The ground-state spin of Fe₁₅ as a tube of 3 stacked pentagons

All 15 sites are Fe³⁺ (s = 5/2). H = Σ J Sᵢ·Sⱼ over 25 bonds (model values, cm⁻¹):
J = 50 on the path 1–2–…–5, the path 6–7–…–10, the path 11–12–…–15, 1–5, 1–6, 2–7, 3–8, 4–9, 5–10, 6–10, 6–11, 7–12, 8–13, 9–14, 10–15, 11–15
Without diagonalizing, which total spin from 1/2 to 75/2 has the least energy E(S)? M is the total Sᶻ.

Bounds, including those in the coupled state's steps, are rounded outwards (lower ones down, upper ones up). Differences and the percentage come from the printed bounds.

Lieb–Mattis fails on the loop 1–2–3–4–5–1, with its 5 antiferromagnetic bonds. A best collinear state turns 2, 4, 6, 8, 10, 12, 14 down and frustrates 1–5, 6–10, 11–15, for an energy −7812.5 + 2×937.5 = −5937.5 and |M| = 5/2.

S(A) sums the spins on the sites A, and a ⊗ b → c gives the sizes of two spins and of their sum. In a coupled state Sᵢ acts as gᵢS(A) (projection theorem), with g = 1 at first. Joining A to B adds the energy K times the product S(A)·S(B), where K = Σ J gᵢgⱼ over the bonds between them:
  Align S(1,7,11,13) to 10: g = 1/4.
  Align S(2,8) to 5: g = 1/2.
  Align S(4,14) to 5: g = 1/2.
  Align S(5,15) to 5: g = 1/2.
  Align S(6,12) to 5: g = 1/2.
  S(5,15) with S₁₀, 5 ⊗ 5/2 → 5/2: product (8.75 − 30 − 8.75)/2 = −15, K = 2×50×(1/2) = 50, energy −750; g scales by (30 − 15)/8.75 = 12/7 and −5/7.
  S(1,7,11,13) with S(6,12), 10 ⊗ 5 → 5: product (30 − 110 − 30)/2 = −55, K = 6×50×(1/4)×(1/2) = 37.5, energy −2062.5; g scales by (110 − 55)/30 = 11/6 and −5/6.
  S(1,6,7,11,12,13) with S₃, 5 ⊗ 5/2 → 15/2: product (63.75 − 30 − 8.75)/2 = 12.5, K = 0, energy 0; g scales by (30 + 12.5)/63.75 = 2/3 and 1/3.
  S(1,3,6,7,11,12,13) with S(2,8), 15/2 ⊗ 5 → 5/2: product (8.75 − 63.75 − 30)/2 = −42.5, K = 4×50×(11/36)×(1/2) + 2×50×(1/3)×(1/2) = 425/9, energy −36125/18; g scales by (63.75 − 42.5)/8.75 = 17/7 and −10/7.
  S(1,2,3,6,7,8,11,12,13) with S(5,10,15), 5/2 ⊗ 5/2 → 3: product (12 − 8.75 − 8.75)/2 = −2.75, K = 2×50×(187/252)×(6/7) + 50×(−5/7)×(−85/126) = 5525/63, energy < −241.1; g scales by 1/2 and 1/2.
  S(1,2,3,5,6,7,8,10,11,12,13,15) with S₉, 3 ⊗ 5/2 → 11/2: product (35.75 − 12 − 8.75)/2 = 7.5, K = 2×50×(−5/14) = −250/7, energy −1875/7; g scales by (12 + 7.5)/35.75 = 6/11 and 5/11.
  S(1,2,3,5…13,15) with S(4,14), 11/2 ⊗ 5 → 1/2: product (0.75 − 35.75 − 30)/2 = −32.5, K = 50×(17/77)×(1/2) + 2×50×(18/77)×(1/2) + 2×50×(5/11)×(1/2) + 50×(17/84)×(1/2) = 41575/924, energy < −1462.3.
So min E ≤ −750 − 2062.5 − 36125/18 − 241.1 − 1875/7 − 1462.3 < −6790.7, with S = 1/2. A matrix-product state certifies E(1/2) ≤ −7669.6. Any sector with a lower bound above that is out.

Split H − 300M into solvable pieces and their symmetry images, whose minima add up to a lower bound. M′ is a piece's own M:
  25 S₁·S₂ − 75M′ is least at 5/2 ⊗ 5/2 → 2: 25×(−5.75) − 75×2 = −293.75; likewise S₁·S₅, S₂·S₃, S₃·S₄, S₄·S₅, S₁₁·S₁₂, S₁₁·S₁₅, S₁₂·S₁₃, S₁₃·S₁₄ and S₁₄·S₁₅
  25 S(1,7)·S(2,6) − 75M′ is least at 5 ⊗ 5 → 2: 25×(−27) − 75×2 = −825 [10 images]
Bonds in several pieces get their full J: 2×25 = 50 on 1–2, 1–6, 6–7 (and bonds equivalent by symmetry). The pieces' fields total 4×75 = 300 on every site. The sum is −10×293.75 − 10×825 = −11187.5, so at M = S, E(S) ≥ −11187.5 + 300S. That reaches −7669.6 at S ≈ 11.73, and excludes S ≥ 25/2.

A moment bound minimizes ⟨H⟩ requiring only ⟨O†O⟩ ≥ 0 for spin polynomials O of a given degree (at degree 3, scalars and vectors on connected sites), and that S² acts as S(S+1) in the moments used. Optimality adds two facts about a sector's lowest state: ⟨[H, Sᵢ·Sⱼ×Sₖ]⟩ = 0, and ⟨[O, [H, O]]⟩ ≥ 0 for O = Σ c Sᵢ·Sⱼ. Certified bounds on E(S) (costs are for S = 1/2), with a dash where one wasn't run:
S | multiplets | degree 1 (10 moments, <0.1 s) ≥ | degree 2 (339, 0.7 s) ≥ | + optimality (339, 1 s) ≥ | + degree 3 (1641, 7 s) ≥ | trial ≤
1/2 | 6.1×10⁸ | −9676.7 | −7759.2 | −7739.1 | −7688.5 | −7669.6
3/2 | 1.2×10⁹ | −9646.4 | −7729.3 | −7709.4 | −7660.2 | −7622.7
5/2 | 1.7×10⁹ | −9595.8 | −7678.9 | −7658.7 | – | –
7/2 | 2.1×10⁹ | −9525.1 | −7607.9 | – | – | –
9/2 | 2.3×10⁹ | −9434.2 | −7516.3 | – | – | –
11/2 | 2.5×10⁹ | −9323.0 | −7403.9 | – | – | –
13/2 | 2.5×10⁹ | −9191.6 | −7270.6 | – | – | –
15/2 | 2.5×10⁹ | −9039.9 | −7116.4 | – | – | –
17/2 | 2.3×10⁹ | −8867.9 | −6940.9 | – | – | –
19/2 | 2.1×10⁹ | −8675.6 | −6744.0 | – | – | –
21/2 | 1.8×10⁹ | −8462.9 | −6525.5 | – | – | –
23/2 | 1.5×10⁹ | −8229.8 | −6285.3 | – | – | –
The spins not listed are already excluded.

Degree 1 removes none; degree 2 removes S = 7/2 to 23/2; optimality removes S = 5/2; degree 3 removes S = 3/2. E(1/2) is enclosed to 18.9 cm⁻¹ (0.25% of 7669.6). So the ground state has S = 1/2, and not the collinear 5/2. The lowest level of another spin lies between −7660.2 + 7669.6 = 9.4 and −7622.7 + 7688.5 = 65.8 cm⁻¹ higher.

Uncertified, symmetrized ⟨Sᵢ·Sⱼ⟩ at S = 1/2 in the last relaxation (trial state in brackets), for one bond of each symmetry class: −5.77 (−5.77) on 1–2, −6.88 (−6.85) on 1–6, −5.44 (−5.45) on 6–7.